The minimal polynomial of seven Pauli strings on two qubits

Each site has a spin ½ with Pauli matrices X, Y, Z, and a string is a product of these. Without writing a matrix, find the lowest eigenvalue E₀ of
  (a) H = 2X₁ + X₁X₂ + Z₁X₂ + 3Y₁X₂ + 2Z₁Z₂ − 3X₁Y₂ + 3Z₁Y₂
  (b) H = X₁ + X₁X₂ + Z₁X₂ − Y₁X₂ − Z₁Z₂ + X₁Y₂ + Z₁Y₂
  (c) H = −X₁ − 2X₁X₂ − 2Z₁X₂ + Y₁X₂ + 2Z₁Z₂ − 2X₁Y₂ + Z₁Y₂

Bounds are rounded outwards (lower ones down, upper ones up). Percentages come from the rounded numbers as printed, and are rounded up.

(a) In H², only commuting pairs leave cross terms:
  2(2X₁)(X₁X₂) = 4X₂
  2(2X₁)(−3X₁Y₂) = −12Y₂
  2(X₁X₂)(2Z₁Z₂) = −4Y₁Y₂
  2(X₁X₂)(3Z₁Y₂) = 6Y₁Z₂
  2(Z₁X₂)(−3X₁Y₂) = 6Y₁Z₂
  2(3Y₁X₂)(2Z₁Z₂) = 12X₁Y₂
  2(3Y₁X₂)(−3X₁Y₂) = −18Z₁Z₂
  2(3Y₁X₂)(3Z₁Y₂) = −18X₁Z₂
  2(2Z₁Z₂)(−3X₁Y₂) = −12Y₁X₂
Multiplying on,
  H² = 37 + 4X₂ − 12Y₁X₂ + 12Y₁Z₂ − 12Y₂ − 4Y₁Y₂ + 12X₁Y₂ − 18Z₁Z₂ − 18X₁Z₂
  H³ = −108 + 114X₁ + 89X₁X₂ + 73Z₁X₂ + 243Y₁X₂ + 150Z₁Z₂ − 225X₁Y₂ + 177Z₁Y₂ − 32Z₁ + 12Y₁ + 32X₁Z₂ + 24Y₂ − 12Y₁Z₂ − 36Z₂
  H⁴ = 2625 + 296X₂ − 1320Y₁X₂ − 144Z₁X₂ + 888Y₁Z₂ − 888Y₂ − 296Y₁Y₂ − 288X₁ + 1320X₁Y₂ − 1620Z₁Z₂ − 1332X₁Z₂ − 144X₁X₂ − 432Z₁Y₂

Try H⁴ = a + bH + cH² + dH³. Four of the coefficients require
  X₂: 4c = 296
  Z₁: −32d = 0
  X₁: 2b + 114d = −288
  constant: a + 37c − 108d = 2625
The only solution is a = −113, b = −144, c = 74, d = 0, and it fits every string. No lower degree works, so the eigenvalues are exactly the roots of x⁴ − 74x² + 144x + 113. At x = −9.39 − u, it is u⁴ + 37.56u³ + 455.0326u² + 1778.02…u + 10.42…, which has no zero for u ≥ 0, and at x = −9.38 it has the other sign, about −7.31. So the lowest root lies between −9.39 and −9.38.

For comparison, take the state (unnormalized, with Z = 1 on ↑):
  (3 + i)|↑↑⟩ + (1 − 7i)|↑↓⟩ − 7|↓↑⟩ + (−1 − i)|↓↓⟩ on sites 1 and 2, with ⟨X₁⟩ = −10/37, ⟨X₁X₂⟩ = ⟨Z₁X₂⟩ = −22/111, ⟨X₁Y₂⟩ = 94/111, ⟨Y₁X₂⟩ = −34/37, ⟨Z₁Y₂⟩ = −58/111, ⟨Z₁Z₂⟩ = −29/37
This gives ⟨H⟩ = 2·(−10/37) − 22/111 − 22/111 + 3·(−34/37) + 2·(−29/37) − 3·(94/111) + 3·(−58/111) = −1040/111 ≤ −9.3693. So −9.39 ≤ E₀ ≤ −9.38, and that state misses at most 0.23% of E₀.

(b) The cross terms are
  2(X₁)(X₁X₂) = 2X₂
  2(X₁)(X₁Y₂) = 2Y₂
  2(X₁X₂)(−Z₁Z₂) = 2Y₁Y₂
  2(X₁X₂)(Z₁Y₂) = 2Y₁Z₂
  2(Z₁X₂)(X₁Y₂) = −2Y₁Z₂
  2(−Y₁X₂)(−Z₁Z₂) = 2X₁Y₂
  2(−Y₁X₂)(X₁Y₂) = −2Z₁Z₂
  2(−Y₁X₂)(Z₁Y₂) = 2X₁Z₂
  2(−Z₁Z₂)(X₁Y₂) = −2Y₁X₂
Multiplying on,
  H² = 7 + 2X₂ − 2Y₁X₂ + 2Y₂ + 2Y₁Y₂ + 2X₁Y₂ − 2Z₁Z₂ + 2X₁Z₂
  H³ = 6 + 11X₁ + 11X₁X₂ + 7Z₁X₂ − 13Y₁X₂ − 13Z₁Z₂ + 13X₁Y₂ + 9Z₁Y₂ + 4Z₁ − 2Y₁ + 4X₁Z₂ − 2Y₁Z₂ + 2Z₂ + 2Y₂ + 4Y₁Y₂
  H⁴ = 77 + 28X₂ − 36Y₁X₂ + 8Z₁X₂ + 28Y₂ + 28Y₁Y₂ + 8X₁ + 36X₁Y₂ − 36Z₁Z₂ + 28X₁Z₂ + 8X₁X₂ + 8Z₁Y₂

Try H⁴ = a + bH + cH² + dH³. Four of the coefficients require
  X₂: 2c = 28
  Z₁: 4d = 0
  X₁: b + 11d = 8
  constant: a + 7c + 6d = 77
The only solution is a = −21, b = 8, c = 14, d = 0, which fits every string and gives x⁴ − 14x² − 8x + 21 = (x − 1)(x + 3)(x² − 2x − 7). The factor x² − 2x − 7 first vanishes at 1 − 2√2 ≈ −1.83. The lowest root is −3.

Dividing out that root leaves q(x) = x³ − 3x² − 5x + 7, with q(E₀) = −32, and the projector on the lowest level is
  q(H)/q(E₀) = (1/4)[1 − (3/4)X₁ − (3/4)X₁X₂ − (1/4)Z₁X₂ + (1/4)Y₁X₂ + (1/4)Z₁Z₂ − (1/4)X₁Y₂ − (1/2)Z₁Y₂ + (3/4)X₂ + (1/2)Y₂ + (1/4)Y₁Y₂ + (1/4)X₁Z₂ − (1/2)Z₁ + (1/4)Y₁ + (1/4)Y₁Z₂ − (1/4)Z₂].
Its trace is 4·(1/4) = 1, the number of ground states, and each coefficient in the bracket is that string's mean over them. As a check, ⟨H⟩ = −3/4 − 3/4 − 1/4 − 1/4 − 1/4 − 1/4 − 1/2 = −3.

(c) The cross terms are
  2(−X₁)(−2X₁X₂) = 4X₂
  2(−X₁)(−2X₁Y₂) = 4Y₂
  2(−2X₁X₂)(2Z₁Z₂) = 8Y₁Y₂
  2(−2X₁X₂)(Z₁Y₂) = −4Y₁Z₂
  2(−2Z₁X₂)(−2X₁Y₂) = −8Y₁Z₂
  2(Y₁X₂)(2Z₁Z₂) = 4X₁Y₂
  2(Y₁X₂)(−2X₁Y₂) = −4Z₁Z₂
  2(Y₁X₂)(Z₁Y₂) = −2X₁Z₂
  2(2Z₁Z₂)(−2X₁Y₂) = −8Y₁X₂
Multiplying on,
  H² = 19 + 4X₂ − 8Y₁X₂ − 12Y₁Z₂ + 4Y₂ + 8Y₁Y₂ + 4X₁Y₂ − 4Z₁Z₂ − 2X₁Z₂
  H³ = −24 − 35X₁ − 70X₁X₂ − 62Z₁X₂ + 37Y₁X₂ + 74Z₁Z₂ − 86X₁Y₂ + 45Z₁Y₂ − 4Z₁ + 4Y₁ − 8X₁Z₂ − 4Y₂ + 8Y₁Z₂ + 2Z₂ − 4Y₁Y₂
  H⁴ = 701 + 152X₂ − 336Y₁X₂ + 64Z₁X₂ − 456Y₁Z₂ + 152Y₂ + 304Y₁Y₂ + 32X₁ + 216X₁Y₂ − 216Z₁Z₂ − 76X₁Z₂ + 64X₁X₂ − 32Z₁Y₂

Try H⁴ = a + bH + cH² + dH³. Four of the coefficients require
  X₂: 4c = 152
  Z₁: −4d = 0
  X₁: −b − 35d = 32
  constant: a + 19c − 24d = 701
The only solution is a = −21, b = −32, c = 38, d = 0, which fits every string and gives x⁴ − 38x² + 32x + 21. At x = −6.52 − u, it is u⁴ + 26.08u³ + 217.0624u² + 581.15…u + 4.09…, and at x = −6.51 it is about −1.69. So the lowest root lies between −6.52 and −6.51.

For comparison, take the state:
  2|↑↑⟩ + 6|↑↓⟩ + (3 − 5i)|↓↑⟩ + (1 + 2i)|↓↓⟩ on sites 1 and 2, with ⟨X₁⟩ = 24/79, ⟨X₁X₂⟩ = 40/79, ⟨X₁Y₂⟩ = 68/79, ⟨Y₁X₂⟩ = −52/79, ⟨Z₁X₂⟩ = 38/79, ⟨Z₁Y₂⟩ = −22/79, ⟨Z₁Z₂⟩ = −61/79
This gives ⟨H⟩ = −24/79 − 2·(40/79) − 2·(38/79) − 52/79 + 2·(−61/79) − 2·(68/79) − 22/79 = −512/79 ≤ −6.4810. So −6.52 ≤ E₀ ≤ −6.51, and that state misses at most 0.60% of E₀.